A Jastrow factor for the transverse-field Ising model on an infinite comb

Each site has a spin ½ with Pauli matrices X, Y, Z, and a string is a product of these. H is the sum of h over all shifts of the site numbers by multiples of 2. Enclose the ground-state energy per cell, e₀, for
  (a) h = 2Z₁Z₂ + 2Z₁Z₃ − X₁ − 3X₂
  (b) h = Z₁Z₂ + 3Z₁Z₃ − X₁ − 2X₂
  (c) h = 4Z₁Z₂ + 4Z₁Z₃ − 3X₁ − 3X₂

Bounds are rounded outwards (lower ones down, upper ones up). Percentages come from the rounded numbers as printed.

(a) Call a bond broken if its ZZ term is positive, and let ψ be the product of a factor x for each broken bond. No off-diagonal element of H is positive, so the least value of Hψ/ψ is a lower bound (Barta). Flipping a spin multiplies ψ by x for each of its bonds that breaks, and by 1/x for each that heals. Divide the size of each ZZ coupling into shares for its first and second site. Then Hψ/ψ is a sum over sites of a field term, the coefficient of X times those factors, and a bond term, the shares of the broken bonds minus those of the others. Each site can be minimized separately. Take
bond | x | shares of its two sites
1–2 | 3/5 | 1/4, 7/4
1–3 | 3/5 | 1, 1
Each line names a site's bonds, up to shifts, and gives its field term plus its bond term for every pattern, in binary order with 1 for broken (00, 01, 10, 11 for two bonds):
  site 1 (1–3, 1–2, 1–3), x = (3/5, 3/5, 3/5), shares (1, 1/4, 1): −27/125 − 9/4, −3/5 − 1/4, −3/5 − 7/4, −5/3 + 1/4, −3/5 − 1/4, −5/3 + 7/4, −5/3 + 1/4, −125/27 + 9/4; least −1233/500
  site 2 (1–2), x = (3/5), shares (7/4): −9/5 − 7/4, −5 + 7/4; least −71/20
So e₀ ≥ −1233/500 − 71/20 = −6.016.

For an upper bound, take these blocks side by side (unnormalized, with Z = 1 on ↑), repeated every four sites:
  |↑↑⟩ + |↑↓⟩ + 7|↓↑⟩ + 4|↓↓⟩ on sites 1 and 2, with ⟨X₁⟩ = 22/67, ⟨Z₁⟩ = −63/67, ⟨X₂⟩ = 58/67, ⟨Z₁Z₂⟩ = −33/67
  4|↑↑⟩ + 7|↑↓⟩ + |↓↑⟩ + |↓↓⟩ on sites 3 and 4, with ⟨X₃⟩ = 22/67, ⟨Z₃⟩ = 63/67, ⟨X₄⟩ = 58/67, ⟨Z₃Z₄⟩ = −33/67
A term's mean is the product of its parts' means in the blocks. The terms of h and of its shift by 2 give e₀ ≤ [2·(−33/67) + 2·(−63/67)·(63/67) − 22/67 − 3·(58/67) + 2·(−33/67) + 2·(63/67)·(−63/67) − 22/67 − 3·(58/67)]/2 ≤ −5.6787.

Hence −6.016 ≤ e₀ ≤ −5.6787, a gap of 5.9% of the trial energy's depth below the spectrum's mean (at 0). A ring of 12 sites gives −5.714 (uncertified).

(b) Take
bond | x | shares of its two sites
1–2 | 2/3 | 1/4, 3/4
1–3 | 1/2 | 3/2, 3/2
The site terms are
  site 1 (1–3, 1–2, 1–3), x = (1/2, 2/3, 1/2), shares (3/2, 1/4, 3/2): −1/6 − 13/4, −2/3 − 1/4, −3/8 − 11/4, −3/2 + 1/4, −2/3 − 1/4, −8/3 + 11/4, −3/2 + 1/4, −6 + 13/4; least −41/12
  site 2 (1–2), x = (2/3), shares (3/4): −4/3 − 3/4, −3 + 3/4; least −9/4
So e₀ ≥ −41/12 − 9/4 = −17/3 ≥ −5.6667.

For an upper bound, take these blocks side by side, repeated every four sites:
  3|↑⟩ + 2|↓⟩ on site 2, with ⟨X₂⟩ = 12/13, ⟨Z₂⟩ = 5/13
  |↑↑⟩ + 7|↑↓⟩ + |↓↓⟩ on sites 3 and 5, with ⟨X₃⟩ = ⟨X₅⟩ = 14/51, ⟨Z₃⟩ = 49/51, ⟨Z₅⟩ = −49/51, ⟨Z₃Z₅⟩ = −47/51
  2|↑⟩ + 3|↓⟩ on site 4, with ⟨X₄⟩ = 12/13, ⟨Z₄⟩ = −5/13
The terms of h and of its shift by 2 give e₀ ≤ [(−49/51)·(5/13) + 3·(−49/51)·(49/51) − 14/51 − 2·(12/13) + (49/51)·(−5/13) + 3·(−47/51) − 14/51 − 2·(12/13)]/2 = −4558/867 ≤ −5.2572.

Hence −5.6667 ≤ e₀ ≤ −5.2572, a gap of 7.8% of the trial energy's depth below the spectrum's mean (at 0). A ring of 12 sites gives −5.315.

(c) Take
bond | x | shares of its two sites
1–2 | 1/2 | 3/2, 5/2
1–3 | 3/4 | 2, 2
The site terms are
  site 1 (1–3, 1–2, 1–3), x = (3/4, 1/2, 3/4), shares (2, 3/2, 2): −27/32 − 11/2, −3/2 − 3/2, −27/8 − 5/2, −6 + 3/2, −3/2 − 3/2, −8/3 + 5/2, −6 + 3/2, −32/3 + 11/2; least −203/32
  site 2 (1–2), x = (1/2), shares (5/2): −3/2 − 5/2, −6 + 5/2; least −4
So e₀ ≥ −203/32 − 4 = −331/32 ≥ −10.3438.

For an upper bound, take these blocks side by side, repeated every four sites:
  |↑↑↓⟩ + 2|↓↑↑⟩ + 7|↓↑↓⟩ + |↓↓↑⟩ + |↓↓↓⟩ on sites 1, 3 and 4, with ⟨X₁⟩ = 1/4, ⟨Z₁⟩ = −27/28, ⟨X₃⟩ = 9/28, ⟨Z₃⟩ = 13/14, ⟨X₄⟩ = 15/28, ⟨Z₁Z₃⟩ = −25/28, ⟨Z₃Z₄⟩ = −23/28
  3|↑⟩ + |↓⟩ on site 2, with ⟨X₂⟩ = 3/5, ⟨Z₂⟩ = 4/5
The terms of h and of its shift by 2 give e₀ ≤ [4·(−27/28)·(4/5) + 4·(−25/28) − 3·(1/4) − 3·(3/5) + 4·(−23/28) + 4·(13/14)·(−27/28) − 3·(9/28) − 3·(15/28)]/2 ≤ −9.3229.

Hence −10.3438 ≤ e₀ ≤ −9.3229, a gap of 11% of the trial energy's depth below the spectrum's mean (at 0). A ring of 12 sites gives −9.430.